Covering a molecule with small reduced density matrices: two C–N π bonds and two lone pairs of cyanic acid with its C–O–H angle at 75°

Cyanic acid (CHNO, SMILES OC#N), with its C–O–H angle set to 75°. It lies in the xy plane. Bond lengths in Å: C–N 1.14. We keep 8 electrons in 6 delocalized RHF/6-31G* orbitals, named by their main parts, and freeze the other 14. Filled in the mean field: 1 = pz(O) + πz(C–N), 2 = sp(N), 3 = π(C–N), 4 = pz(O) − πz(C–N). Empty: 5 = π*(C–N), 6 = πz*(C–N).

H = Σ h_pq E_pq + ½ Σ (pq|rs)(E_pq E_rs − δ_qr E_ps), where E_pq = a_p†a_q + b_p†b_q, and a and b annihilate up and down electrons. Our bounds are for this finite model, defined by these rounded integrals, with h_pq = h_qp, (pq|rs) = (qp|rs) = (rs|pq) and all others zero. Repulsion integrals under 2 were replaced by their mean field. All energies are in millihartree.
h11 = −3050, h22 = −3661, h33 = −3520, h44 = −3370, h55 = −3153, h66 = −3106, h14 = 277, h16 = −26, h23 = 2, h25 = 6, h35 = 241, h46 = −276
(11|11) = 601, (11|22) = 237, (11|33) = 320, (11|44) = 385, (11|55) = 362, (11|66) = 389, (22|22) = 758, (22|33) = 484, (22|44) = 459, (22|55) = 495, (22|66) = 480, (33|33) = 542, (33|44) = 458, (33|55) = 531, (33|66) = 486, (44|44) = 479, (44|55) = 460, (44|66) = 488, (55|55) = 554, (55|66) = 507, (66|66) = 544
(12|12) = 4, (13|13) = 5, (14|14) = 114, (15|15) = 6, (16|16) = 59, (23|23) = 40, (24|24) = 41, (25|25) = 58, (26|26) = 54, (34|34) = 18, (35|35) = 149, (36|36) = 15, (45|45) = 12, (46|46) = 132, (56|56) = 21
(11|14) = 126, (11|16) = −34, (11|23) = 3, (11|25) = 2, (11|35) = 67, (11|46) = −99, (22|14) = −101, (22|16) = −26, (22|23) = −7, (22|25) = −7, (22|35) = −162, (22|46) = 169, (33|14) = −87, (33|16) = 27, (33|35) = −30, (33|46) = 45, (44|14) = −48, (44|16) = −3, (44|35) = −33, (44|46) = 45, (55|14) = −67, (55|16) = 27, (55|23) = 2, (55|35) = −14, (55|46) = 30, (66|14) = −71, (66|16) = 33, (66|35) = −6, (66|46) = 24
(12|24) = −12, (12|26) = −12, (13|15) = 3, (13|34) = −8, (13|36) = 2, (13|56) = 9, (14|16) = −48, (14|35) = 27, (14|46) = −55, (15|36) = 7, (15|45) = −5, (15|56) = 3, (16|35) = 45, (16|46) = −35, (23|25) = −44, (23|35) = 4, (23|46) = −4, (24|26) = 44, (25|35) = 5, (25|46) = −4, (34|36) = 3, (34|45) = −5, (34|56) = −17, (35|46) = −109, (36|45) = −13, (45|56) = 2

We want to raise a lower bound on the energy E of the lowest singlet by treating small clusters of orbitals exactly. Which clusters should they be, and how much does it matter that they agree where they overlap? The variational 2-RDM (two-electron reduced density matrix) lower bound, or bootstrap, is a semidefinite program. Its unknowns are the one- and two-body moments (expectation values), and it minimizes ⟨H⟩ under conditions that the true state meets. The moments that it finds, the minimizer, need not be those of any state. They can be taken real, and averaged over spin rotations and the changes of orbitals' signs that leave H unchanged. We start with the sum rules ⟨N⟩ = 8, ⟨E_pq N⟩ = 8⟨E_pq⟩ and ⟨S²⟩ = 0, and with ⟨O†O⟩ ≥ 0 for every O that removes two electrons (the P condition), adds two (Q) or moves one (G). At each step we try several further conditions, and keep the cheapest that gains at least three quarters as much as the best.

For orbital 1, say, α1 = a1†a1, β1 = b1†b1, α1′ = 1 − α1, n1 = E11, m1 = 2 − n1, S1 is its spin, and z1, s1 and d1 project on zero, single and double occupation. A configuration lists the number of electrons in each orbital. The upper bound comes from a trial state, here the lowest singlet eigenvector, at −15968.146. Its main configurations, with their weights rounded down, are 222200 94.5%, 221111 1.8%, 220220 1.3%, 222002 1.2%, 121211 0.23%, 122102 0.17%. Numbers are computed in floating point unless they are called proved. Proved bounds are rounded outwards. Unproved energies and gains can be off by 1 in their last digit, as we round them so that they add up. Working uses the printed numbers, an expectation value given without working uses the unrounded moments, and a 0 may be a small number rounded.

Step 1. P, Q and G give −15970.700, which leaves a gap of 2.554. We show a few of the moments, rounded, in units of 10⁻⁴. We mostly pick ones that differ a lot from the trial state's, or that a test below depends on.
moment | meaning | trial state | minimizer
d5 | π*(C–N) doubly occupied | 169 | 192
n5 | electrons in π*(C–N) | 544 | 596
n6 | electrons in πz*(C–N) | 566 | 611
m3m4 | holes in π(C–N) times holes in orbital 4 | 221 | 250
m3n5 | holes in π(C–N) times electrons in π*(C–N) | 809 | 906
E64² | a pair from orbital 4 to πz*(C–N) | −2237 | −2366
E53E64 | electrons from π(C–N) to π*(C–N) and from orbital 4 to πz*(C–N) | 2585 | 2743
Against the trial state, the minimizer changes the terms of H that move no electrons by +5.10. Among the others, it saves most on moving two electrons from π(C–N) and orbital 4 to π*(C–N) and πz*(C–N) (−3.56), then a pair from orbital 4 to πz*(C–N) (−1.70), then a pair from π(C–N) to π*(C–N) (−1.68).

Erdahl's T1 condition is ⟨O†O + OO†⟩ ≥ 0 for any sum O of products of three annihilators. The three-body terms cancel. T2 is like T1, but for products of a creator followed by two annihilators. The negative eigenvalues of the whole T1 matrix, over spin orbitals, add up to −180 in those units, with most weight on products of the orbitals 466 (10%), 356 (9%), 446 (9%) and 355 (9%). Those of T2 add up to −1504, led by 4†35 (5%), 3†46 (5%), 6†46 (3%) and 3†35 (3%).

To find the numbered tests, we scan thousands of simple inequalities at the minimizer, and pick a few that it breaks, favouring short ones with a large estimated gain.

(1) An odd number of electrons in π(C–N), orbital 4 and π*(C–N) leaves a net spin. With Y = m3 − m4 − n5 + 1 and T = S3 + S4 + S5, Y + 2Tz is odd, so its square is at least 1, and averaging over rotations gives 3Y² + 4T² ≥ 3.
⟨Y²⟩ = ⟨1 + 3 m3 − m4 − n5 + 2 z3 + 2 z4 + 2 d5 − 2 m3m4 − 2 m3n5 + 2 m4n5⟩ = 10000 + 3(552) − 517 − 596 + 2(164) + 2(151) + 2(192) − 2(250) − 2(906) + 2(248) = 9741
⟨T²⟩ = ⟨¾ s3 + ¾ s4 + ¾ s5 + 2 S3·S4 + 2 S3·S5 + 2 S4·S5⟩ = ¾(224) + ¾(215) + ¾(213) + 2(−65) + 2(−141) + 2(40) = 157
⟨3Y² + 4T² − 3⟩ = 3(9741) + 4(157) − 30000 = −149, which is impossible. The trial state gives 124.

(2) This tests the amplitude for moving two electrons from orbital 4 and π*(C–N) to π(C–N) and πz*(C–N) with the T2 operators u = b4†a3a5, v = b5†a5a6 and w = b3†a4a5, writing (u,v) for ⟨u†v + vu†⟩.
(u,u) = ⟨α3β4′α5 + α3′β4α5′⟩ = ⟨½ m3 − ¼ m3m4 − ¼ m3n5 + ¼ m4n5 + ⅓ S3·S4 + ⅓ S3·S5 + ⅓ S4·S5⟩ = ½(552) − ¼(250) − ¼(906) + ¼(248) + ⅓(−65) + ⅓(−141) + ⅓(40) ≈ −6.3, which is already impossible
(v,v) = ⟨α5β5′α6 + α5′β5α6′⟩ = ⟨½ n5 − d5 + ⅔ S5·S6⟩ = ½(596) − 192 + ⅔(−66) = 62
(w,w) = ⟨β3′α4α5 + β3α4′α5′⟩ = ⟨½ m4 − ¼ m3m4 + ¼ m3n5 − ¼ m4n5 + ⅓ S3·S4 + ⅓ S3·S5 + ⅓ S4·S5⟩ = ½(517) − ¼(250) + ¼(906) − ¼(248) + ⅓(−65) + ⅓(−141) + ⅓(40) ≈ 305
(u,v) = ⟨a6†b4†b5a3⟩ = ⟨⅙ E43E65 + ⅓ E63E45⟩ = ⅙(38) + ⅓(22) ≈ 13.7
(u,w) = ⟨−a4†b4†b3a3⟩ = ⟨−½ E43²⟩ = −½(35) = −17.5
(v,w) = ⟨a6†b3†b5a4⟩ = ⟨⅙ E34E65 + ⅓ E64E35⟩ = ⅙(530) + ⅓(−692) ≈ −142
For O = 7u − 5v − 2w, (O,O) = 49(−6.3) + 25(62) + 4(305) − 70(13.7) − 28(−17.5) + 20(−142) ≈ −848, which is impossible. The trial state gives 237.

We can ask that a few orbitals have a positive reduced density matrix, with only the electron numbers and spins that the other orbitals can complete. Its higher moments are new unknowns, shared with any other condition on those orbitals.
A condition's cost is its number of Lagrange multipliers: one for an equation or inequality, and r(r + 1)/2 for each spin block with r rows, which makes 2034 for P, Q and G. Its least eigenvalue is that of its matrix at the current minimizer, in the moments' units, with a row for each distinct product of operators. Its gain is the rise in the bound when we add it and solve again. A density matrix has a row for each allowed state. Higher moments are chosen to make the least eigenvalue as large as possible, even where kept conditions share them.
We rank the small sets of orbitals by an estimate of their gain, and try the leading ones and a few others. Once we have kept two sets of four orbitals, we rank only sets of three, and try a set of four only if a test points to it or it was a runner-up in the last step.
condition | cost | least eigenvalue | gain
density matrix of {1,3,6} | 91 | −0.01 | 0.000
density matrix of {2,3,5} | 91 | −1.3 | 0.064
density matrix of {3,4,5} | 91 | −0.84 | 0.030
density matrix of {3,5,6} | 91 | −0.92 | 0.126
density matrix of {1,2,4,6} | 507 | −0.81 | 0.092
density matrix of {3,4,5,6} | 507 | −1.4 | 0.864
We keep the density matrix of {3,4,5,6}, and the gap falls to 1.690.

T2′ extends T2 by letting each of its two squares add its own single annihilators, on any of the same orbitals, to O. Braces limit O to some orbitals. Doublet or quartet limits O to that spin. An independent density matrix keeps its higher moments to itself, which matters only if it has two or more orbitals in common with another.
How much of that density matrix was needed? Each of these follows from it, and is tried in its place.
condition | cost | least eigenvalue | gain | part of its gain
T1 on {3,4,5,6} | 220 | −2.4 | 0.003 | under 1%
quartet T2 on {3,4,5,6} | 300 | −14 | 0.316 | 37%
density matrices of {3,4,5}, {3,4,6}, {3,5,6} and {4,5,6} | 364 | −0.94 | 0.196 | 23%
independent density matrices of {3,4,5}, {3,4,6}, {3,5,6} and {4,5,6} | 364 | – | 0.179 | 21%
T2′ on {3,4,5,6} | 2928 | −27 | 0.403 | 47%
T1 on {3,4,5,6} plus T2′ on {3,4,5,6} | 3148 | – | 0.403 | 47%

Step 2. The unit is now 10⁻⁵.
moment | meaning | trial state | minimizer
n5 | electrons in π*(C–N) | 5440 | 5819
z2 | sp(N) empty | 287 | 326
m1m2 | holes in orbital 1 times holes in sp(N) | 3 | 210
S2·S5 | spin correlation of sp(N) and π*(C–N) | −2 | −42
E53E64 | electrons from π(C–N) to π*(C–N) and from orbital 4 to πz*(C–N) | 25849 | 26932

(3) The spin of sp(N) can't pair fully with π(C–N) and π*(C–N) at once. They have spin j ≤ 1, and its product with a spin ½ is at least −(j + 1)/2. So S2·(S3 + S5) ≥ −s2.
⟨s2 + S2·S3 + S2·S5⟩ = 15 + 2 + (−42) = −25, which is impossible. The trial state gives 1.9.

(4) The spin of π*(C–N) can couple to sp(N) only while that holds one electron, and S2·S5 is −¾ in a singlet and ¼ in a triplet. So S2·S5 ≥ −¾ s2.
⟨¾ s2 + S2·S5⟩ = ¾(15) + (−42) ≈ −31, which is impossible. The trial state gives 3.1.

condition | cost | least eigenvalue | gain if independent | gain
density matrix of {2,5} | 15 | −5.6 | – | 0.046
density matrix of {1,2,4} | 91 | −3.7 | – | 0.063
density matrix of {1,2,5} | 91 | −5.3 | – | 0.112
density matrix of {2,3,5} | 91 | −3.5 | 0.066 | 0.068
density matrix of {2,5,6} | 91 | −6.1 | 0.115 | 0.119
density matrix of {1,2,4,5} | 507 | −4.6 | 0.226 | 0.277
density matrix of {1,3,4,6} | 507 | −2.4 | 0.133 | 0.330
We keep the density matrix of {1,3,4,6}, and the gap falls to 1.360.

Step 3.
moment | meaning | trial state | minimizer
n5 | electrons in π*(C–N) | 5440 | 5728
z2 | sp(N) empty | 287 | 324
m1m2 | holes in orbital 1 times holes in sp(N) | 3 | 203
S2·S3 | spin correlation of sp(N) and π(C–N) | −3 | −21
E53E64 | electrons from π(C–N) to π*(C–N) and from orbital 4 to πz*(C–N) | 25849 | 26465

The negative eigenvalues of T1 add up to −536, led by 166 (12%), 355 (11%), 356 (8%) and 466 (8%). Those of T2 add up to −8521, led by 2†15 (5%), 3†26 (3%), 2†25 (3%) and 2†35 (3%).

(5) An odd number of electrons in π(C–N) leaves a net spin. With Y = m3 − 1 and T = 2 S2 + S3, Y + 2Tz is odd, so 3Y² + 4T² ≥ 3.
⟨Y²⟩ = ⟨1 − m3 + 2 z3⟩ = 100000 − 5292 + 2(1568) = 97844
⟨T²⟩ = ⟨3 s2 + ¾ s3 + 4 S2·S3⟩ = 3(17) + ¾(2155) + 4(−21) ≈ 1583
⟨3Y² + 4T² − 3⟩ = 3(97844) + 4(1583) − 300000 = −136, which is impossible. The trial state gives 40.

condition | cost | least eigenvalue | gain if independent | gain
density matrix of {2,3} | 15 | −2.0 | – | 0.014
density matrix of {1,2,3} | 91 | −3.3 | 0.048 | 0.081
density matrix of {1,4,5} | 91 | −1.4 | 0.020 | 0.069
density matrix of {2,3,4} | 91 | −1.4 | 0.018 | 0.035
density matrix of {2,3,5} | 91 | −4.1 | 0.050 | 0.050
density matrix of {2,5,6} | 91 | −5.7 | 0.118 | 0.120
density matrix of {1,2,4,5} | 507 | −5.3 | 0.159 | 0.168
We keep the density matrix of {1,2,4,5}, and the gap falls to 1.192.

Step 4.
moment | meaning | trial state | minimizer
n5 | electrons in π*(C–N) | 5440 | 5683
n6 | electrons in πz*(C–N) | 5656 | 5886
z2 | sp(N) empty | 287 | 324
E53m2 | an electron from π(C–N) to π*(C–N), times holes in sp(N) | −85 | −199
E53E64 | electrons from π(C–N) to π*(C–N) and from orbital 4 to πz*(C–N) | 25849 | 26498
Against the trial state, the minimizer changes the terms of H that move no electrons by +2.73. Among the others, it saves most on moving two electrons from π(C–N) and orbital 4 to π*(C–N) and πz*(C–N) (−1.30), then a pair from π(C–N) to π*(C–N) (−0.64), then two electrons from orbital 1 and π(C–N) to π*(C–N) and πz*(C–N) (−0.52).

(6) This tests the amplitude for moving an electron from π(C–N) to π*(C–N) with the T2 operators u = b2†a2a3 and v = b2†a2a5.
(u,u) = ⟨α2β2′α3 + α2′β2α3′⟩ = ⟨½ m2 − z2 + ⅔ S2·S3⟩ = ½(667) − 324 + ⅔(−20) ≈ −3.8, which is already impossible
(v,v) = ⟨α2β2′α5 + α2′β2α5′⟩ = ⟨½ m2 − z2 + ⅔ S2·S5⟩ = ½(667) − 324 + ⅔(−2) ≈ 8.2
(u,v) = ⟨−a5†a3α2′ + a5†a3β2′⟩ = ⟨⅙ E53m2 − ⅓ E52E23⟩ = ⅙(−199) − ⅓(−63) ≈ −12.2
For O = u + v, (O,O) = −3.8 + 8.2 + 2(−12.2) = −20, which is impossible. The trial state gives 1.6.

condition | cost | least eigenvalue | gain if independent | gain
density matrix of {1,2,3} | 91 | −0.74 | 0.013 | 0.013
density matrix of {1,5,6} | 91 | 0.28 | 0.000 | 0.007
density matrix of {2,3,5} | 91 | −3.1 | 0.036 | 0.090
density matrix of {2,3,6} | 91 | −1.0 | 0.016 | 0.032
The last addition has raised the gain of the density matrix of {2,3,5} from 0.050 to 0.090. We keep the density matrix of {2,3,5}, and the gap falls to 1.102.

In one more step we solve with 4 conditions, but the one that we would keep narrows the gap by only 2%. We stop without it.

These four additions cost 1612. Leaving out each addition in turn would lose 1.041, 0.253, 0.208 and 0.090. For comparison, P, Q and G would leave 2.007 with the density matrices of all triples at a cost of 1820, or 2.069 with all of T1 at a cost of 2695, or 0.552 with all of T2′ at a cost of 30201.

For the conditions that we kept, the Lagrange multipliers write H as a constant plus terms with nonnegative expectation values (a sum-of-squares certificate, too long to print). Rounding them and the trial state, checking in exact arithmetic and rounding the result outwards proves −15969.249 ≤ E ≤ −15968.146.
Evaluating the certificate in the trial state shows where the remaining gap is, rounded so as to add up: 0.024 in P, 0.142 in Q, 0.681 in G, 0.079 in the density matrix of {3,4,5,6}, 0.054 in the density matrix of {1,3,4,6}, 0.085 in the density matrix of {1,2,4,5} and 0.037 in the density matrix of {2,3,5}.